Counting the bound states of the well (1 + 5r)/(1 + r)⁵

In the continuum in three dimensions, H = −∇² + V(r) (ħ = 1, mass ½), with V(r) = −400(1 + 5r)/(1 + r)⁵. For E = 0, −40 and −100, limit the number N(ℓ) of levels below E with angular momentum ℓ, and the total Σ(2ℓ + 1)N(ℓ).

Limits and their constants are rounded outwards to the digits shown (lower ones down, upper ones up), before being turned into whole counts. The tables' limits and the percentages come from the printed numbers.

In t = ln r, N(ℓ) counts the levels of −d²/dt² − q below −λ², where λ = ℓ + ½ and q = r²(E − V). At E = 0, q = 400r²(1 + 5r)/(1 + r)⁵, which peaks at r ≈ 1.3. As q ≤ 78.83 ≤ 9.5², only ℓ ≤ 8 can count (Hardy). Each nodal interval needs its own share of ∫q₊^p dt, where q₊ = max(q, 0) (Bargmann for p = 1, otherwise Glaser–Martin–Grosse–Thirring):
∫q₊ dt = 200, times 1/2, gives N ≤ 100.0/λ
∫q₊² dt = 680000/63 ≈ 10794, times 3/16, gives N ≤ 2024/λ³
∫q₊⁴ dt ≈ 4.6672×10⁷, times 945/8192, gives N ≤ 5384000/λ⁷
∫√q₊ dt ≈ 33.934, times 2/π, gives N ≤ 21.61, as V is monotonic (Calogero–Cohn)
Solvable wells in t, with y ∝ r^b, give both limits. Pöschl and Teller's c + Ay/(1 + y)² has ⌈(√(A + b²/4) − 2√(λ² − c))/b − ½⌉ levels. A negative count means none. Interval arithmetic proves:
(a) Aimed at ℓ = 0, y = (r/1.4)^(3/2) allows q ≥ −2.72 + 320y/(1 + y)², so N ≥ ⌈11.436 − 4√(λ² + 2.72)/3⌉.
(b) Aimed at ℓ = 6, y = (r/1.4)^(3/2) allows q ≤ 0.38 + 320y/(1 + y)², so N ≤ ⌈11.437 − 4√(λ² − 0.38)/3⌉ for λ² > 0.38.
(c) Aimed at ℓ = 0, y = (r/1.3)^(3/2) allows q ≤ 328y/(1 + y)², so N ≤ ⌈11.585 − 4λ/3⌉.
The table has the three integral limits that depend on λ, which are to be rounded down, and the lettered ones, which are to be rounded up. Then come the range that all the limits prove, Calogero and Cohn's included, and the true N from a validated node count.
ℓ | p=1 | p=2 | p=4 | (a) | (b) | (c) | proved | N
0 | 200 | 16200 | 690000000 | 9.13 | none | 10.92 | 10–11 | 10
1 | 66.7 | 600 | 316000 | 8.46 | 9.62 | 9.59 | 9–10 | 9
2 | 40.0 | 130 | 8830 | 7.44 | 8.21 | 8.26 | 8–9 | 8
3 | 28.6 | 47.3 | 837 | 6.27 | 6.85 | 6.92 | 7 | 7
4 | 22.3 | 22.3 | 145 | 5.04 | 5.50 | 5.59 | 6 | 6
5 | 18.2 | 12.2 | 35.4 | 3.78 | 4.15 | 4.26 | 4–5 | 4
6 | 15.4 | 7.38 | 10.99 | 2.49 | 2.81 | 2.92 | 3 | 3
7 | 13.4 | 4.80 | 4.04 | 1.19 | 1.48 | 1.59 | 2 | 2
8 | 11.8 | 3.30 | 1.68 | −0.11 | 0.14 | 0.26 | 0–1 | 1
The total, 310, is bracketed by 10 + 27 + 40 + 49 + 54 + 44 + 39 + 30 = 293 and 11 + 30 + 45 + 49 + 54 + 55 + 39 + 30 + 17 = 330. For ℓ ≤ 8, Bargmann alone allows 1767, and all the integrals 825. Numerically, as λ rises from ½, N drops at λ ≈ 1.2497, 2.1389, 2.9964, 3.8297, 4.6434, 5.4411, 6.2251, 6.9973, 7.7593 and 8.5121. These have Σλ ≈ 49.7930 and Σλ³ ≈ 2023.76, which are 50% and 99.99% of their Lieb–Thirring limits, 100.0 and 2024.

At E = −40, q = 40r²(−1 + 10/(1 + r)⁵ + 50r/(1 + r)⁵), which peaks at r ≈ 0.73 and vanishes at 1.40. As q ≤ 42.65 ≤ 7.5², only ℓ ≤ 6 can count. The integrals are about 61.939, 1861.6, 2402900 and 13.792, so N ≤ 30.97/λ, 349.1/λ³, 277200/λ⁷ and 8.79.
Morse's c + A(2y − y²) has ⌈(√A − √(λ² − c))/|b| − ½⌉ levels.
(a) Aimed at ℓ = 4, y = r/0.73 allows q ≥ −21.63 + 64(2y − y²), so N ≥ ⌈7.500 − √(λ² + 21.63)⌉.
(b) Aimed at ℓ = 0, y = (r/0.78)^(5/4) allows q ≥ −3.33 + 43(2y − y²), so N ≥ ⌈4.745 − 4√(λ² + 3.33)/5⌉.
(c) Aimed at ℓ = 4, y = (r/0.68)³ allows q ≤ 10.95 + 136y/(1 + y)², so N ≤ ⌈3.420 − 2√(λ² − 10.95)/3⌉ for λ² > 10.95.
(d) Aimed at ℓ = 0, y = (r/0.7)² allows q ≤ 0.02 + 172y/(1 + y)², so N ≤ ⌈6.077 − √(λ² − 0.02)⌉.
ℓ | p=1 | p=2 | p=4 | (a) | (b) | (c) | (d) | proved | N
0 | 61.94 | 2800 | 35500000 | 2.82 | 3.23 | none | 5.60 | 4–6 | 4
1 | 20.7 | 104 | 16300 | 2.61 | 2.85 | none | 4.59 | 3–5 | 4
2 | 12.4 | 22.4 | 455 | 2.21 | 2.26 | none | 3.59 | 3–4 | 3
3 | 8.85 | 8.15 | 43.1 | 1.67 | 1.58 | 2.66 | 2.58 | 2–3 | 2
4 | 6.89 | 3.84 | 7.42 | 1.02 | 0.86 | 1.39 | 1.58 | 2 | 2
5 | 5.64 | 2.10 | 1.83 | 0.29 | 0.10 | 0.50 | 0.58 | 1 | 1
6 | 4.77 | 1.28 | 0.57 | −0.50 | −0.66 | −0.30 | −0.42 | 0 | 0
The total, 74, is bracketed by 4 + 9 + 15 + 14 + 18 + 11 = 71 and 6 + 15 + 20 + 21 + 18 + 11 = 91.

At E = −100, q = 100r²(−1 + 4/(1 + r)⁵ + 20r/(1 + r)⁵), which peaks at r ≈ 0.49 and vanishes at 0.832. As q ≤ 21.11 ≤ 5.5², only ℓ ≤ 4 can count. The integrals are about 27.091, 396.28, 123990 and 8.7797, so N ≤ 13.55/λ, 74.31/λ³, 14310/λ⁷ and 5.59.
(a) Aimed at ℓ = 3, y = (r/0.49)^(5/4) allows q ≥ −6.9 + 28(2y − y²), so N ≥ ⌈3.733 − 4√(λ² + 6.9)/5⌉.
(b) Aimed at ℓ = 0, y = (r/0.52)^(3/2) allows q ≥ −0.58 + 20(2y − y²), so N ≥ ⌈2.481 − 2√(λ² + 0.58)/3⌉.
(c) Aimed at ℓ = 3, y = (r/0.46)³ allows q ≤ 3.83 + 72y/(1 + y)², so N ≤ ⌈2.373 − 2√(λ² − 3.83)/3⌉ for λ² > 3.83.
(d) Aimed at ℓ = 0, y = (r/0.39)^(5/2) allows q ≤ 0.15 + 100y/(1 + y)², so N ≤ ⌈3.532 − 4√(λ² − 0.15)/5⌉.
ℓ | p=1 | p=2 | p=4 | (a) | (b) | (c) | (d) | proved | N
0 | 27.1 | 595 | 1840000 | 1.59 | 1.87 | none | 3.28 | 2–4 | 3
1 | 9.04 | 22.1 | 838 | 1.31 | 1.35 | none | 2.38 | 2–3 | 2
2 | 5.42 | 4.76 | 23.5 | 0.83 | 0.73 | 1.34 | 1.56 | 1–2 | 1
3 | 3.88 | 1.74 | 2.23 | 0.23 | 0.09 | 0.44 | 0.75 | 1 | 1
4 | 3.02 | 0.82 | 0.39 | −0.44 | −0.57 | −0.32 | −0.05 | 0 | 0
The total, 21, is bracketed by 2 + 6 + 5 + 7 = 20 and 4 + 9 + 10 + 7 = 30.